Two-electron density-matrix bounds for singlet Be₂ at 5 Å, (4e, 8o)

The bond is stretched from 2.52 to 5 Å. H is the Coulomb Hamiltonian of 4 electrons in the 8 natural orbitals of a ¹Ag CASSCF/def2-SVP solution, with 2 inner orbitals (1 ag, 1 b₁u) kept full. This finite model is defined by its integrals in double precision, and its lower bounds say nothing about the continuum.

Orbitals (D2h labels; main atomic weights):
1 (ag): σ; Be 2s 100%
2 (b₁u): σ*; Be 2s 100%
3 (ag): σ; Be 2p 100%
4 (b₂u), 5 (b₃u): π; Be 2p 100%
6 (b₂g), 7 (b₃g): π*; Be 2p 100%
8 (b₁u): σ*; Be 2p 100%

The determinant Φ with occupations |22000000⟩ lies at −29.1061 hartree. E is H's lowest singlet eigenvalue, in millihartree (mEh) from there, and −E will be called the correlation energy. How closely does each positivity condition bound E, and what does it forbid?

Energy bounds are rounded outwards (lower ones down, upper ones up). The gaps and percentages that follow come from the printed numbers, and are rounded down where marked ≥.

⟨H⟩ is linear in the one- and two-electron density matrices (the moments), so its minimum under conditions that every state obeys is a lower bound, here certified in interval arithmetic. The minimizing moments are called the optimum. With annihilators a, occupations n = a†a and their total N, ⟨B†B⟩ ≥ 0 for any linear combination B of monomials aa (D), a†a† (Q) or a†a (G). For aaa (T1) or a†aa (T2), the three-electron terms cancel in ⟨B†B + BB†⟩ ≥ 0. The moments are spin-invariant, and obey the sum rules ⟨X(N − 4)⟩ = ⟨XS_z⟩ = 0 for X = 1 or a†a. So the 4 electrons form 3 singlet and 3 triplet pairs, and the 12 holes 21 and 45. The 202 distinct moments fill blocks of these sizes.
operators | Ag | B₁g | B₂g | B₃g | Au | B₁u | B₂u | B₃u
D, Q, spin 0 | 10 | 2 | 4 | 4 | 2 | 6 | 4 | 4
D, Q, spin 1 | 2 | 2 | 4 | 4 | 2 | 6 | 4 | 4
G, spin 0 | 12 | 4 | 8 | 8 | 4 | 12 | 8 | 8
G, spin 1 | 12 | 4 | 8 | 8 | 4 | 12 | 8 | 8
T1, spin 1/2 | 26 | 16 | 21 | 21 | 16 | 26 | 21 | 21
T1, spin 3/2 | 6 | 8 | 7 | 7 | 8 | 6 | 7 | 7
T2, spin 1/2 | 80 | 48 | 64 | 64 | 48 | 80 | 64 | 64
T2, spin 3/2 | 32 | 24 | 28 | 28 | 24 | 32 | 28 | 28

H couples Φ by V = 76 mEh to a function with occupations |11001100⟩ that lies Δ = 721 above it, so those two alone reach about Δ/2 − √(V² + Δ²/4) = −7.9. Full CI (60 ¹Ag functions) gives a state Ψ with the leading weights |22000000⟩ 0.806, |11001100⟩ 0.031, |11010010⟩ 0.031, |11100001⟩ 0.030, |02200000⟩ 0.0087, |20200000⟩ 0.0083 and occupations 1.800, 1.792, 0.071, 0.069, 0.069, 0.068, 0.068, 0.064. Ψ proves E ≤ −88.2055 and is numerically exact, so a lower bound's gap to that is its own slack. Among cheaper upper bounds, CISD (21 functions) gives −80.6 and CISDT (39 functions) gives −80.6.

In the ladder, Pauli caps each spin orbital at one electron. An eigenvalue is the least value of a condition's mean square over B with coefficients of norm 1, and the last column has those below −10⁻⁵ of the next two conditions, at each optimum.
conditions | E ≥ | gap | gap over −E | seconds | eigenvalues
D | −490 | 401.7945 | 456% | 0.04 | Q −0.99, G −2.0
D+Pauli | −490 | 401.7945 | 456% | 0.04 | Q −0.99, G −2.0
DQ | −249.9 | 161.6945 | 183% | 0.06 | G −1.0, T1 −0.18
DG | −88.3654 | 0.1599 | 0.18% | 0.09 | T1 −0.017
DQG | −88.3654 | 0.1599 | 0.18% | 0.1 | T1 −0.017, T2 −0.056
DQG+T1 | −88.3467 | 0.1412 | 0.16% | 0.2 | T2 −0.031
DQG+T2 | −88.2084 | 0.0029 | 0.0033% | 0.8 | –
DQG+T1+T2 | −88.2084 | 0.0029 | 0.0033% | 1.1 | –

The D+Pauli optimum violates Q, for example on orbitals 1 [σ] and 2 [σ*]. Take B₁ = a†₂↑a†₂↓ and B₂ = a†₁↑a†₁↓.
rounded mean of | Ψ | D+Pauli
B₁†B₁ = (1−n₂↑)(1−n₂↓) = 1 − n₂↑ − n₂↓ + n₂↑n₂↓ | 0.058 | 0.494
B₂†B₂ = (1−n₁↑)(1−n₁↓) = 1 − n₁↑ − n₁↓ + n₁↑n₁↓ | 0.054 | 0.489
B₁†B₂ = a₂↓a₂↑a†₁↑a†₁↓ = a†₁↑a†₁↓a₂↓a₂↑ | 0.046 | −1.466
In the last column the cross term's size exceeds the Cauchy–Schwarz limit √(0.494×0.489) = 0.491. For B = B₁ + B₂, ⟨B†B⟩ = 0.494 + 0.489 − 2×1.466 = −1.949, against 0.204 in Ψ. In all, Q closes 60% of the D+Pauli gap. Imposing this 2×2 block alone gives E ≥ −307, or 76% of the gain from Q. All of Q on these 2 orbitals gives E ≥ −255.3, or 98% of that gain.

The DQ optimum violates G, for example on orbitals 1 [σ] and 2 [σ*]. Take B₁ = a†₁↑a₂↑ and B₂ = a†₂↓a₁↓.
rounded mean of | Ψ | DQ
B₁†B₁ = (1−n₁↑)n₂↑ = n₂↑ − n₁↑n₂↑ | 0.090 | 0.001
B₂†B₂ = n₁↓(1−n₂↓) = n₁↓ − n₁↓n₂↓ | 0.094 | 0.000
B₁†B₂ = a†₂↑a₁↑a†₂↓a₁↓ = a†₂↑a†₂↓a₁↓a₁↑ | 0.046 | −0.749
In the last column B₂ has a mean square of about zero, which by Cauchy–Schwarz leaves no room for such a cross term. For B = B₁ + B₂, ⟨B†B⟩ = 0.001 + 0.000 − 2×0.749 = −1.497, against 0.276 in Ψ. In all, G closes 99.9% of the DQ gap. Imposing this 2×2 block alone gives E ≥ −245.1, or 3.0% of the gain from G. All of G on these 2 orbitals gives E ≥ −244.2, or 3.5% of that gain.

Q adds next to nothing to DG.

T1 closes 12% of the DQG gap. Its eigenvalue −0.017 at that optimum belongs to B = 0.51 a₈↑a₂↓a₂↑ + 0.50 a₈↑a₁↓a₁↑ − 0.46 a₃↑a₂↓a₁↑ + 0.43 a₃↑a₂↑a₁↓ + 0.16 a₈↑a₃↓a₃↑ + …

The DQG optimum violates T2, for example on orbitals 1 [σ], 2 [σ*], 3 [σ] and 8 [σ*]. Take B₁ = a†₃↓a₂↑a₁↑, B₂ = a†₂↓a₈↑a₂↑ and B₃ = a†₂↓a₃↑a₁↑ (braces are anticommutators).
rounded mean of | Ψ | DQG
{B₁†, B₁} = n₁↑n₂↑(1−n₃↓) + (1−n₁↑)(1−n₂↑)n₃↓ = n₃↓ + n₁↑n₂↑ − n₁↑n₃↓ − n₂↑n₃↓ | 0.8100 | 0.9029
{B₂†, B₂} = n₂↑(1−n₂↓)n₈↑ + (1−n₂↑)n₂↓(1−n₈↑) | 0.0446 | 0.0133
{B₃†, B₃} = n₁↑(1−n₂↓)n₃↑ + (1−n₁↑)n₂↓(1−n₃↑) | 0.0435 | 0.0103
{B₁†, B₂} = −[n₂↑ + (1−n₂↑)]a†₁↑a†₂↓a₈↑a₃↓ = −a†₁↑a†₂↓a₈↑a₃↓ | −0.0841 | −0.0830
{B₁†, B₃} = −[n₁↑ + (1−n₁↑)]a†₂↑a†₂↓a₃↓a₃↑ = −a†₂↑a†₂↓a₃↓a₃↑ | 0.0906 | 0.0879
{B₂†, B₃} = [(1−n₂↓) + n₂↓]a†₂↑a†₈↑a₃↑a₁↑ = a†₂↑a†₈↑a₃↑a₁↑ | −0.0143 | −0.0001
For B = B₁ + 4B₂ − 5B₃, the last column gives ⟨B†B + BB†⟩ = 0.9029 + 16×0.0133 + 25×0.0103 − 8×0.0830 − 10×0.0879 + 40×0.0001 = −0.1658, against 1.6043 in Ψ. In all, T2 closes 98% of the DQG gap. Imposing this 3×3 block alone gives E ≥ −88.3637, or 1.1% of the gain from T2. All of T2 on these 4 orbitals gives E ≥ −88.2571, or 69% of that gain.

The DQG+T1 optimum violates T2, for example on orbitals 1 [σ], 2 [σ*], 3 [σ] and 8 [σ*]. Take B₁ = a†₁↓a₃↑a₂↑, B₂ = a†₂↓a₈↑a₂↑ and B₃ = a†₁↓a₂↑a₁↑.
rounded mean of | Ψ | DQG+T1
{B₁†, B₁} = (1−n₁↓)n₂↑n₃↑ + n₁↓(1−n₂↑)(1−n₃↑) = n₁↓ − n₁↓n₂↑ − n₁↓n₃↑ + n₂↑n₃↑ | 0.0482 | 0.0245
{B₂†, B₂} = n₂↑(1−n₂↓)n₈↑ + (1−n₂↑)n₂↓(1−n₈↑) | 0.0446 | 0.0205
{B₃†, B₃} = n₁↑(1−n₁↓)n₂↑ + (1−n₁↑)n₁↓(1−n₂↑) | 0.0001 | 0.0005
{B₁†, B₂} = −[n₂↑ + (1−n₂↑)]a†₂↓a†₃↑a₈↑a₁↓ = −a†₂↓a†₃↑a₈↑a₁↓ | 0.0150 | 0.0056
{B₁†, B₃} = −[(1−n₁↓)n₂↑ − n₁↓(1−n₂↑)]a†₃↑a₁↑ = (n₁↓ − n₂↑)a†₃↑a₁↑ | 0.0004 | 0.0048
{B₂†, B₃} = −[n₂↑ + (1−n₂↑)]a†₁↓a†₈↑a₂↓a₁↑ = −a†₁↓a†₈↑a₂↓a₁↑ | 0.0003 | −0.0040
For B = B₁ − B₂ − 3B₃, the last column gives ⟨B†B + BB†⟩ = 0.0245 + 0.0205 + 9×0.0005 − 2×0.0056 − 6×0.0048 − 6×0.0040 = −0.0145, against 0.0631 in Ψ. In all, T2 closes 98% of the DQG+T1 gap. Imposing this 3×3 block alone gives E ≥ −88.3456, or 0.8% of the gain from T2. All of T2 on these 4 orbitals gives E ≥ −88.2571, or 65% of that gain.

The optima's moments, here and above, are uncertified. In this selection, n with no arrow counts both spins, and S is an orbital's spin.
rounded mean of | Ψ | DQG+T1+T2 | DQG+T1 | DQG | DQ
n₁ | 1.800 | 1.800 | 1.799 | 1.798 | 0.999
n₂ | 1.792 | 1.792 | 1.792 | 1.793 | 1.000
n₃ | 0.071 | 0.071 | 0.071 | 0.071 | 0.275
n₄, n₅ | 0.069 | 0.069 | 0.069 | 0.069 | 0.363
n₆, n₇ | 0.068 | 0.068 | 0.067 | 0.067 | 0.363
n₈ | 0.064 | 0.064 | 0.065 | 0.065 | 0.274
a†₃↑a†₃↓a₁↓a₁↑ | −0.093 | −0.093 | −0.092 | −0.095 | −0.391
a†₃↑a†₃↓a₂↓a₂↑ | −0.091 | −0.091 | −0.091 | −0.088 | 0.391
a†₆↑a†₆↓a₂↓a₂↑ | −0.090 | −0.090 | −0.091 | −0.090 | −0.452
S₁·S₂ | −0.068 | −0.068 | −0.033 | −0.022 | 0.374
S₄·S₇ | −0.025 | −0.025 | −0.020 | −0.020 | 0.136

So −88.2084 ≤ E ≤ −88.2055. CISD provably holds at least 80.6/88.3654 ≥ 91.2% of the correlation energy by DQG, and 80.6/88.2084 ≥ 91.3% by DQG+T1+T2.